A lower bound worked in full for PbH₂⁺ with Pb–H1 at 3.1 Å, (3e, 4o)

The model geometry is C2v, with these bond lengths in Å: each Pb–H 1.81. Angle: H1–Pb–H2 121°. From there Pb–H1 is set to 3.1 Å, the pieces moving rigidly. H is the Coulomb Hamiltonian of 3 electrons in the 4 natural orbitals of a ²A′ CASSCF/def2-TZVP (core potential on Pb) solution, with 10 inner orbitals (7 a′, 3 a″) kept full.

Orbitals (Cs labels; main atomic weights):
1 (a′): on Pb; Pb 6s 81%, Pb 6p 15%
2 (a′): H1 1s
3 (a″): Pb 6pπ
4 (a′): Pb 6p

With E_pq = Σ_σ a†_pσ a_qσ, and leaving out the constant energy of the nuclei and inner orbitals, H = Σ h_pq E_pq + ½ Σ (pq|rs)(E_pq E_rs − δ_qr E_ps). The integrals below, rounded to whole millihartrees (mEh), define this finite model, whose lower bounds say nothing about the continuum. Those not related to them by permutation symmetry are zero.
h₁₁ = −1326, h₂₂ = −1041, h₃₃ = −952, h₄₄ = −955, h₁₂ = 14, h₁₄ = −39, h₂₄ = 32
(11|11) = 397, (22|22) = 613, (33|33) = 403, (44|44) = 399, (11|22) = 187, (11|33) = 381, (11|44) = 379, (22|33) = 175, (22|44) = 200, (33|44) = 352
(12|12) = 5, (13|13) = 89, (14|14) = 87, (23|23) = 1, (24|24) = 12, (34|34) = 25
(11|12) = 14, (11|14) = 3, (11|24) = −23, (12|14) = −12, (12|22) = −31, (12|24) = −5, (12|33) = 15, (12|44) = 11, (13|23) = 7, (13|34) = 1, (14|22) = 34, (14|24) = 6, (14|33) = 2, (14|44) = 2, (22|24) = 59, (23|34) = −2, (24|33) = −20, (24|44) = −24

Enclose its lowest doublet energy E by a trial state and a certificate short enough to check.

Energy bounds are rounded outwards (lower ones down, upper ones up), and floors on eigenvalues and the certificate's constant are rounded down. Gaps come from the printed energies.

The determinant Φ with occupations |2100⟩ has E₀ = 2h₁₁ + h₂₂ + (11|11) + 2(11|22) − (12|12) = −2927. These orthogonal functions have its spin:
E₃₁²Φ/2, with coupling to Φ (13|13) = 89, lies −2h₁₁ + 2h₃₃ − (11|11) + (33|33) − 2(11|22) + 2(22|33) + (12|12) − (23|23) = 734 above it
E₄₁²Φ/2, with coupling to Φ (14|14) = 87, lies −2h₁₁ + 2h₄₄ − (11|11) + (44|44) − 2(11|22) + 2(22|44) + (12|12) − (24|24) = 763 above it
E₂₁E₄₁Φ, with coupling to Φ (12|14) = −12
On Φ and these, H − E₀ has the lower triangle [0; 89, 734; 87, 25, 763; −12, −2, 67, 891]. The coefficients 1, −0.11, −0.11, 0.02 give E ≤ −2927 − 20.4109/1.0246 ≤ −2946.92. Full CI, which is numerically exact, gives E ≤ −2947.335, so the correlation energy E₀ − E is 20.335 mEh.

On 3 electrons, H is a sum over pairs of K = (h + h′)/2 + v, where h and h′ act on the pair's two electrons and v is their repulsion. A doublet has on average 1.5 singlet and 1.5 triplet pairs. Each costs at least K's lowest eigenvalue for its spin (the D condition). The normalized pair 11 has 2×(−1326)/2 + 397 = −929.0, and 12 has (−1326 − 1041)/2 + 187 ± 5. Here are K's blocks, as rounded lower triangles, each with a floor on its eigenvalues that was proved by exact elimination.
Singlet 11, 12, 14, 22, 24, 33, 44: [−929.0; 29.7, −991.5; −23.3, −19.0, −674.5; 5.0, −33.9, −7.1, −428.0; −17.0, 9.5, 24.0, 106.1, −786.0; 89.0, 9.9, 1.4, 1.0, −2.8, −549.0; 87.0, 8.5, −24.7, 12.0, −11.3, 25.0, −556.0] ≥ −1011.2
Singlet 13, 23, 34: [−669.0; 29.0, −820.5; −16.5, −6.0, −576.5] ≥ −825.9
Triplet 12, 14, 24: [−1001.5; 5.0, −848.5; −19.5, 12.0, −810.0] ≥ −1003.8
Triplet 13, 23, 34: [−847.0; 15.0, −822.5; 18.5, 2.0, −626.5] ≥ −855.3
So E ≥ −1.5×1011.2 − 1.5×1003.8 = −3022.5, a gap of 370% of the correlation energy.

Holes give the Q condition. The full shell has the Fock elements F₁₁ = −1326 + 397 + 2×187 − 5 + 2×381 − 89 + 2×379 − 87 = 784, F₂₂ = −1041 + 613 + 2×187 − 5 + 2×175 − 1 + 2×200 − 12 = 678, F₃₃ = −952 + 403 + 2×381 − 89 + 2×175 − 1 + 2×352 − 25 = 1152, F₄₄ = −955 + 399 + 2×379 − 87 + 2×200 − 12 + 2×352 − 25 = 1182, F₁₂ = 36, F₁₄ = 42 and F₂₄ = −5, and the energy tr(h + F) = −478. Its 5 holes have −F for h and the same repulsion, and form 4 singlet and 6 triplet pairs.
Singlet 11, 12, 14, 22, 24, 33, 44: [5.0; 7.1, −173.5; −10.6, −33.8, −25.5; 5.0, −56.6, −7.1, 274.0; −17.0, 18.5, 8.0, 85.2, −253.0; 89.0, 9.9, 1.4, 1.0, −2.8, −173.0; 87.0, 8.5, −12.0, 12.0, −32.2, 25.0, −192.0] ≥ −288.3
Singlet 13, 23, 34: [−14.0; 13.0, −281.5; −7.5, −20.8, −206.5] ≥ −287.4
Triplet 12, 14, 24: [−183.5; −9.8, −199.5; −28.5, −4.0, −277.0] ≥ −285.5
Triplet 13, 23, 34: [−192.0; −1.0, −283.5; 9.5, 16.8, −256.5] ≥ −291.9
So E ≥ −478 − 4×288.3 − 6×291.9 = −3382.6, a gap of 2140%.

Subtracting squares first does better. Let γ_pq = ⟨E_pq⟩ and Γ_pq,rs = Σ_στ ⟨a†_pσ a†_qτ a_sτ a_rσ⟩ = Γ_qp,sr = Γ_rs,pq in a real state, so that ⟨H⟩ = Σ h_pq γ_pq + ½ Σ (pr|qs) Γ_pq,rs. ‖B‖² is ⟨B†B⟩ summed over any spin components, P†_pq = a†_p↑a†_q↓ + a†_q↑a†_p↓ (one term if p = q), and σ_pq = a†_p σ a_q with Pauli's matrices.
s₁ = ‖P†₂₂ − 0.22P†₁₂‖² = 1.0968 − 0.0484γ₁₁ − 1.0484γ₂₂ + 0.44γ₁₂ + 0.0484Γ₁₂,₁₂ + 0.0484Γ₁₂,₂₁ + 0.5Γ₂₂,₂₂ − 0.44Γ₁₂,₂₂
s₂ = ‖σ₁₁ + 0.47σ₁₄ − 0.07σ₁₂ − 0.06σ₄₁‖² = 3.0108γ₁₁ + 0.0147γ₂₂ + 0.6627γ₄₄ − 0.42γ₁₂ + 2.82γ₁₄ − 0.1974γ₂₄ − 3Γ₁₁,₁₁ − 0.0098Γ₁₂,₁₂ − 0.0049Γ₁₂,₂₁ − 0.449Γ₁₄,₁₄ − 0.2245Γ₁₄,₄₁ + 0.42Γ₁₁,₁₂ − 2.46Γ₁₁,₁₄ − 0.0252Γ₁₁,₂₄ + 0.1692Γ₁₁,₄₄ + 0.1316Γ₁₂,₁₄ + 0.0658Γ₁₂,₄₁
s₃ = ‖P†₁₁ + 0.12P†₃₃ + 0.11P†₄₄ − 0.03P†₂₄‖² = 1.0283 − γ₁₁ − 0.0009γ₂₂ − 0.0144γ₃₃ − 0.013γ₄₄ + 0.0066γ₂₄ + 0.5Γ₁₁,₁₁ + 0.0009Γ₂₄,₂₄ + 0.0009Γ₂₄,₄₂ + 0.0072Γ₃₃,₃₃ + 0.00605Γ₄₄,₄₄ − 0.06Γ₁₁,₂₄ + 0.12Γ₁₁,₃₃ + 0.11Γ₁₁,₄₄ − 0.0072Γ₂₄,₃₃ − 0.0066Γ₂₄,₄₄ + 0.0132Γ₃₃,₄₄
s₄ = ‖σ₁₁ + 0.26σ₂₄‖² = 3γ₁₁ + 0.2028γ₄₄ − 3Γ₁₁,₁₁ − 0.1352Γ₂₄,₂₄ − 0.0676Γ₂₄,₄₂ − 0.52Γ₁₂,₁₄ − 1.04Γ₁₂,₄₁
s₅ = ‖σ₃₃‖² = 3γ₃₃ − 3Γ₃₃,₃₃
s₆ = ‖σ₁₄ − 0.11σ₄₁ + 0.05σ₂₂‖² = 0.0363γ₁₁ + 0.0075γ₂₂ + 3γ₄₄ − 2.0242Γ₁₄,₁₄ − 1.0121Γ₁₄,₄₁ − 0.0075Γ₂₂,₂₂ + 0.66Γ₁₁,₄₄ − 0.178Γ₁₂,₂₄ − 0.089Γ₁₂,₄₂

In ⟨H⟩ − 153.2s₁ − 25s₂ − 382s₃ − 18.8s₄ − 35.3s₅ − 36.2s₆, these coefficients change:
constant: −1.0968×153.2 − 1.0283×382 ≥ −560.85
γ₁₁: −1326 + 0.0484×153.2 − 3.0108×25 + 382 − 3×18.8 − 0.0363×36.2 ≈ −1069.57
γ₂₂: −1041 + 1.0484×153.2 − 0.0147×25 + 0.0009×382 − 0.0075×36.2 ≈ −880.68
γ₃₃: −952 + 0.0144×382 − 3×35.3 ≈ −1052.4
γ₄₄: −955 − 0.6627×25 + 0.013×382 − 0.2028×18.8 − 3×36.2 ≈ −1079.01
γ₁₂: 28 − 0.44×153.2 + 0.42×25 ≈ −28.91
γ₁₄: −78 − 2.82×25 = −148.5
γ₂₄: 64 + 0.1974×25 − 0.0066×382 ≈ 66.41
Γ₁₁,₁₁: 198.5 + 3×25 − 0.5×382 + 3×18.8 = 138.9
Γ₁₂,₁₂: 187 − 0.0484×153.2 + 0.0098×25 ≈ 179.83
Γ₁₂,₂₁: 5 − 0.0484×153.2 + 0.0049×25 ≈ −2.29
Γ₁₄,₁₄: 379 + 0.449×25 + 2.0242×36.2 ≈ 463.5
Γ₁₄,₄₁: 87 + 0.2245×25 + 1.0121×36.2 ≈ 129.25
Γ₂₂,₂₂: 306.5 − 0.5×153.2 + 0.0075×36.2 ≈ 230.17
Γ₂₄,₂₄: 200 − 0.0009×382 + 0.1352×18.8 ≈ 202.2
Γ₂₄,₄₂: 12 − 0.0009×382 + 0.0676×18.8 ≈ 12.93
Γ₃₃,₃₃: 201.5 − 0.0072×382 + 3×35.3 ≈ 304.65
Γ₄₄,₄₄: 199.5 − 0.00605×382 ≈ 197.19
Γ₁₁,₁₂: 28 − 0.42×25 = 17.5
Γ₁₁,₁₄: 6 + 2.46×25 = 67.5
Γ₁₁,₂₄: −24 + 0.0252×25 + 0.06×382 = −0.45
Γ₁₁,₃₃: 89 − 0.12×382 = 43.16
Γ₁₁,₄₄: 87 − 0.1692×25 − 0.11×382 − 0.66×36.2 ≈ 16.86
Γ₁₂,₁₄: −46 − 0.1316×25 + 0.52×18.8 ≈ −39.51
Γ₁₂,₂₂: −62 + 0.44×153.2 ≈ 5.41
Γ₁₂,₂₄: −10 + 0.178×36.2 ≈ −3.56
Γ₁₂,₄₁: −24 − 0.0658×25 + 1.04×18.8 ≈ −6.09
Γ₁₂,₄₂: 68 + 0.089×36.2 ≈ 71.22
Γ₂₄,₃₃: −4 + 0.0072×382 ≈ −1.25
Γ₂₄,₄₄: −48 + 0.0066×382 ≈ −45.48
Γ₃₃,₄₄: 25 − 0.0132×382 ≈ 19.96
Sharing each, unrounded, among its equal moments gives new integrals, and a new K.
Singlet 11, 12, 14, 22, 24, 33, 44: [−791.77; 2.15, −797.59; −4.77, −6.20, −481.54; 5.00, −6.40, −7.07, −420.34; −0.32, −3.29, 9.77, 106.92, −764.72; 43.16, 9.90, 1.41, 1.00, −0.88, −443.10; 16.86, 8.49, −49.67, 12.00, −8.68, 19.96, −684.64] ≥ −798.89
Singlet 13, 23, 34: [−590.98; 14.77, −790.54; −34.13, −5.40, −688.71] ≥ −791.72
Triplet 12, 14, 24: [−793.00; −0.11, −740.04; −0.26, −2.23, −790.58] ≥ −793.04
Triplet 13, 23, 34: [−768.98; 0.77, −792.54; 36.13, 1.40, −738.71] ≥ −793.06
So E ≥ −560.85 − 1.5×798.89 − 1.5×793.06 ≥ −2948.78, a gap of 7.1%, and with the short trial state −2948.78 ≤ E ≤ −2946.92.

What each square buys, with the weights optimized afresh each time:
square | E ≥ with those up to it | E ≥ with all but it
s₁ | −2983.0 | −2983.1
s₂ | −2969.2 | −2961.9
s₃ | −2957.3 | −2963.5
s₄ | −2951.4 | −2953.1
s₅ | −2950.4 | −2950.6
s₆ | −2948.7 | −2950.4

A semidefinite program over all squares of aa, a†a† and a†a (DQG) certifies −2947.505 (a gap of 0.84%, in 0.03 s). Adding T1 and T2′, the sums of two squares of cubic operators whose three-electron terms cancel, gives −2947.336 (exact but for rounding).